The magnetization curve of the spin-1 XXZ chain with biquadratic exchange

Each site n ∈ ℤ has a spin Sₙ of length 1 (ħ = 1), and

H = H₀ − h Sᶻ_total, with H₀ = Σₙ [SˣₙSˣₙ₊₁ + SʸₙSʸₙ₊₁ + 1.5 SᶻₙSᶻₙ₊₁ + 0.2 (Sₙ·Sₙ₊₁)²].

Bound M, the ground state's Sᶻ per site, for h ≥ 0.

Bounds on energies, M and h are rounded outwards (lower ones down, upper ones up). Widths come from the printed bounds.

Let e(h) be the ground-state energy per site. At h = 1.6, the translates of

K = 0.3 (Sˣ₁Sˣ₂ + Sʸ₁Sʸ₂) + 0.4 (Sˣ₂Sˣ₃ + Sʸ₂Sʸ₃) + 0.3 (Sˣ₃Sˣ₄ + Sʸ₃Sʸ₄) + 0.5 Sᶻ₁Sᶻ₂ + 0.5 Sᶻ₂Sᶻ₃ + 0.5 Sᶻ₃Sᶻ₄ + 0.1 (S₁·S₂)² + 0.1 (S₃·S₄)² − 0.2 Sᶻ₁ − 0.6 Sᶻ₂ − 0.6 Sᶻ₃ − 0.2 Sᶻ₄

add up to H. The lowest sectors of K begin at −1.113 for total Sᶻ = −1 (16 states), −1.3564 for 0 (19), −1.350 for 1 (16) and −1.307 for 2 (10). So e(1.6) ≥ −1.357.

Below, L ≤ e comes in the same way from clusters of up to seven spins, with optimized weights. These are separate certificates, which are not printed, and L(1.6) = −1.299 improves on the bound from K. A matrix-product state with ⟨H₀⟩ ≤ ε and magnetization m (both rounded safely) gives e ≤ U = ε − hm, rounded up. Reversing all spins shows that M ≥ 0 for h > 0. A ground state at h is a trial state at h′, so (h′ − h)M ≤ U(h) − L(h′), and the best h′ on each side gives the last column. A cluster certificate proves M = 1 for h > 5.001.

h | ε | m | U | L | proved M
0 | −1.2728 | 0 | −1.2728 | −1.279 | within ±0.014
0.4 | −1.2728 | 0 | −1.2728 | −1.2802 | 0 to 0.022
0.8 | −1.2728 | 0 | −1.2728 | −1.284 | 0 to 0.033
1.2 | −1.2728 | 0 | −1.2728 | −1.29 | 0 to 0.066
1.6 | −1.2728 | 0 | −1.2728 | −1.299 | 0 to 0.32
2 | −0.679 | 0.349 | −1.377 | −1.399 | 0.19 to 0.47
2.4 | −0.4386 | 0.4588 | −1.5397 | −1.562 | 0.35 to 0.57
2.8 | −0.2244 | 0.5415 | −1.7406 | −1.765 | 0.44 to 0.63
3.2 | −0.0401 | 0.6031 | −1.97 | −1.992 | 0.51 to 0.68
3.6 | 0.1411 | 0.6564 | −2.2219 | −2.241 | 0.57 to 0.73
4 | 0.3474 | 0.7106 | −2.495 | −2.517 | 0.63 to 0.78
4.4 | 0.6134 | 0.7739 | −2.7917 | −2.805 | 0.68 to 0.85
4.8 | 1.0383 | 0.8659 | −3.118 | −3.129 | 0.78 to 0.96
5.2 | 1.7 | 1 | −3.5 | −3.5 | 1

The trial energy −1.2728 exceeds L(1.6) by at most 0.0262, so M ≤ 0.0262/(1.6 − h) below 1.6. For 0 < h ≤ 1.2, this keeps M within 0 to 0.066. The trial state at h = 0 has, averaged over n, ⟨SˣₙSˣₙ₊₁ + SʸₙSʸₙ₊₁⟩ = −0.462, ⟨SᶻₙSᶻₙ₊₁⟩ = −0.842 and ⟨(Sₙ·Sₙ₊₁)²⟩ = 2.259.

At h = 0.8, the rows 0 and 1.6 give (−1.279 + 1.2728)/0.8 ≤ M ≤ (−1.2728 + 1.299)/0.8. That interval depends on the cluster as follows. The row S₁…S₄ beats the −1.357 of K on the same cluster, because K has simple weights in place of the optimal ones.

cluster | L(0) | L(1.6) | M(0.8) | width, as a part of saturation | time
S₁S₂ | −1.555 | −1.60001 | 0 to 0.41 | 41% | 0.03 s
S₁S₂S₃ | −1.344 | −1.435 | 0 to 0.21 | 21% | 0.06 s
S₁…S₄ | −1.31 | −1.349 | 0 to 0.096 | 9.6% | 0.1 s
S₁…S₅ | −1.29 | −1.325 | 0 to 0.066 | 6.6% | 0.6 s
S₁…S₆ | −1.284 | −1.305 | 0 to 0.041 | 4.1% | 3 s
up to 7 spins | −1.279 | −1.299 | 0 to 0.033 | 3.3% | 6 s

The rounded table can't prove an exactly flat plateau, but it limits how wide one can be. A state of magnetization M has ⟨H₀⟩ ≥ L + hM for every row of the first table. To be a ground state it must lie at or below every trial energy, which is possible only between the fields listed here for chosen values of M.

M | ⟨H₀⟩ ≥ | lowest h | highest h
0 | −1.279 | 0 | (−0.679 + 1.279)/0.349 ≤ 1.72
1/2 | −0.362 | (−0.362 + 0.679)/(0.5 − 0.349) ≥ 2.09 | (−0.0401 + 0.362)/(0.6031 − 0.5) ≤ 3.13